TM gap above band 5 of a rectangular photonic crystal of round rods, with plane group p2mm

Light in the plane of an infinite crystal obeys −∇²E = (2πν)² εE, for the field perpendicular to the plane, where ν is 1 over the vacuum wavelength. The cell is spanned by perpendicular vectors of lengths 1 and 0.8. With centres in fractional coordinates, ε = 12 in discs of radius 0.09 centred at (0.35, 0.3), (0.35, 0.7), (0.65, 0.3) and (0.65, 0.7); ε = 12 in a disc of radius 0.04 centred at (0, 0); and ε = 1 elsewhere. Bound max ν₅(k) and min ν₆(k) over the Brillouin zone.

Bounds, including that on |k|, are rounded outwards (lower ones down, upper ones up). So are the percentages that bound gap/midgap, which come from the printed bounds on ν.

Wave vectors are listed in the reciprocal basis, so exp(2πi G·r) is periodic for integers G = (h, j), and |G|² = h² + 1.5625j². The discs fill f = 4×π×0.09²/0.8 ≈ 0.12723 and π×0.04²/0.8 ≈ 0.006283 of the cell. So ε has mean 2.469 and Fourier coefficients 11 × Σ f F S, where F = 2J₁(x)/x at x = 2π|G| × radius, and S is the mean of exp(−2πi G·r) over the centres. These are the first few, with each entry calculated from unrounded values:

G | G² | x | F | S | coefficient
(1, 0) | 1 | 0.57, 0.25 | 0.961, 0.992 | −0.588, 1 | −0.722
(0, 1) | 1.5625 | 0.71, 0.31 | 0.939, 0.988 | −0.309, 1 | −0.338
(1, 1) | 2.5625 | 0.91, 0.40 | 0.901, 0.980 | 0.182, 1 | 0.297
(2, 0) | 4 | 1.13, 0.50 | 0.848, 0.969 | −0.309, 1 | −0.300
(2, 1) | 5.5625 | 1.33, 0.59 | 0.794, 0.957 | 0.095, 1 | 0.172
(0, 2) | 6.25 | 1.41, 0.63 | 0.770, 0.951 | −0.809, 1 | −0.806
(1, 2) | 7.25 | 1.52, 0.68 | 0.737, 0.944 | 0.476, 1 | 0.556

Write [g] for a function's matrix in the kept plane waves. Ritz's method, with [ε], gives upper bounds. By Cauchy–Schwarz, multiplication by a positive g is at least the operator that is [1/g]⁻¹ on those waves and 0 on the rest. Apply that to g = c − ε, with a constant c > 12. The omitted waves then decouple and see ε = c. So replacing [ε] by c − [1/g]⁻¹ gives lower bounds, so long as each omitted wave has |k + G|² ≥ cν².

Symmetry and time reversal leave 1/4 of the zone, a quadrilateral with corners Γ = (0, 0), X = (1/2, 0), Y = (0, 1/2) and S = (1/2, 1/2). There |k| ≤ 0.8004, so c = (least omitted |G| − 0.8004)²/1.09², rounded down, serves up to ν = 1.09. Where a coarse search puts the edges:

waves | next G² | c | ν₅ at S | ν₆ at Y | time
15 | 6.25 | 2.43 | ≤ 0.915, no lower bound | ≤ 0.966, no lower bound | 4 ms
47 | 18.0625 | 10 | ≤ 0.840, no lower bound | ≤ 0.946, no lower bound | 6 ms
133 | 55.0625 | 36.8 | [0.799, 0.823] | [0.913, 0.926] | 38 ms
353 | 140.5625 | 102 | [0.8155, 0.8187] | [0.9216, 0.9242] | 0.3 s

With 353 waves, the symmetry points and corners have:

k | vacuum ν² | ν₅ | ν₆
Γ | 0, 1 (×2), 25/16 (×2), 41/16 (×4) | [0.694, 0.697] | [0.960, 0.965]
X | 1/4 (×2), 29/16 (×4) | [0.770, 0.773] | [0.974, 0.979]
Y | 0.39 (×2), 1.39 (×4) | [0.782, 0.786] | [0.921, 0.925]
S | 0.64 (×4), 2.64 (×4) | [0.815, 0.819] | [0.998, 1.000]

The quadratic form is convex in k. So on a triangle, the top Ritz value in the centre's five lowest states is greatest at a corner, and bounds ν₅ from above. Five triangles give ν₅ ≤ 0.8605:

corners | its ν there
Γ, Y, (1/4, 1/4) | 0.7160, 0.8310, 0.7793
Γ, X, (1/4, 1/4) | 0.7277, 0.8169, 0.7727
(1/4, 1/4), Y, S | 0.7890, 0.8194, 0.8605
(1/4, 1/4), X, (1/2, 1/4) | 0.7873, 0.7849, 0.8013
(1/4, 1/4), (1/2, 1/4), S | 0.7915, 0.8014, 0.8459

For ν₆, take the lower-bound form, replace it by its tangent in k at the centre, and add a large penalty, of rank five, on its own five lowest states there. The least eigenvalue is then at most ν₆², and concave in k, so it's least at a corner. Five triangles give ν₆ ≥ 0.8726:

corners | its ν there
Γ, (0, 1/4), (1/4, 1/4) | 0.9347, 0.9625, 0.9757
Γ, X, (1/4, 1/4) | 0.9346, 0.9494, 0.9706
(0, 1/4), Y, (1/4, 1/4) | 0.9620, 0.8801, 0.9760
(1/4, 1/4), Y, S | 0.9702, 0.8726, 0.9577
(1/4, 1/4), X, S | 0.9821, 0.9258, 0.9230

Now bisect the worst cell repeatedly, each half keeping its parent's bound if that is better.

triangles | max ν₅ ≤ | min ν₆ ≥ | gap/midgap ≥ | time
2 + 2 | 0.9053 | 0.8589 | not proved | 0.2 s
5 + 5 | 0.8605 | 0.8726 | 1.3% | 0.6 s
20 + 20 | 0.8193 | 0.9211 | 11.6% | 2.6 s
80 + 80 | 0.8187 | 0.9216 | 11.8% | 11 s

So 0.8187 < ν < 0.9216 has no TM mode. Conversely ν₅ ≥ 0.8155 at S and ν₆ ≤ 0.9242 at Y, which encloses both edges and limits the ratio to 12.5%. Before rounding, the cutoff's uncertainty in those two levels makes up nearly all of the enclosures' combined width. Those two Ritz states hold 69% and 36% of their electric energy where ε = 12.

TE modes fill this gap: band 4 runs from below 0.739 at S to above 1.036 at X.

With 147 waves and other sizes:

radius | max ν₅ | min ν₆
0.075, 0.025 | [0.894, 0.928] | [0.965, 0.979]
0.085, 0.035 | [0.822, 0.858] | [0.930, 0.947]
0.095, 0.045 | [0.759, 0.788] | [0.882, 0.902]
0.105, 0.055 | [0.706, 0.727] | [0.825, 0.855]

Raising ε anywhere lowers every frequency, so 0.858 < ν < 0.882 stays free of TM modes even if each radius errs independently by up to 0.005.